Moments of a positive wave function for a sextic potential in three dimensions

A particle in three dimensions has H = −∇² + V with V = r⁶ + r⁴ + r² (ħ²/2m = 1). E₀ is its lowest energy with angular momentum ℓ = 1. Enclose E₀ by the method of Handy and Bessis, with no trial state.

Bounds are rounded outwards (lower ones down, upper ones up). Gaps and percentages come from the rounded numbers as printed.

Writing ψ = rYf(r), with Y a spherical harmonic, makes f a radial function in 5 dimensions, with ∇²f = f″ + 4f′/r and weight r⁴.

The lowest eigenfunction f is positive, so μₙ = (r²ⁿ e^(−r⁴/4 − r²/4), f) are moments of a positive measure; set μ₀ = 1. Moving H onto the test function gives Eμₙ = (H(r²ⁿ e^(−r⁴/4 − r²/4)), f), which fixes each next moment.

Eμ₀ = 5μ₀/2 + 31μ₁/4 gives μ₁ = (4E − 10)/31. Now μ₁ ≥ 0, that is E ≥ 2.5.

Eμ₁ = −10μ₀ + 9μ₁/2 + 47μ₂/4 gives μ₂ = (16E² − 112E + 1420)/1457. By Cauchy–Schwarz, μ₀μ₂ − μ₁² ≥ 0, that is −32E² + 36E + 4915 ≥ 0. Its real zeros are near −11.8 and 12.969. It is negative for E ≥ 13, so E₀ < 13.

Eμ₂ = −28μ₁ + 13μ₂/2 + 63μ₃/4 gives μ₃ = (64E³ − 864E² + 29648E − 89560)/91791. By Cauchy–Schwarz, μ₁μ₃ − μ₂² ≥ 0, that is −128E⁴ + 1040E³ + 72716E² − 335400E − 2654375 ≥ 0. Its real zeros are near −21.7, −4.29, 8.840 and 25.2. It is negative on [2.5, 8.8], so E₀ > 8.8.

So 8.8 ≤ E₀ ≤ 13.0, a gap of 40% of the height above the bottom of the well. Numerically (uncertified) E₀ ≈ 10.57. On the same scale the lower bounds 2.5 and 8.8 miss it by 76% and 17%, and the upper by 23%.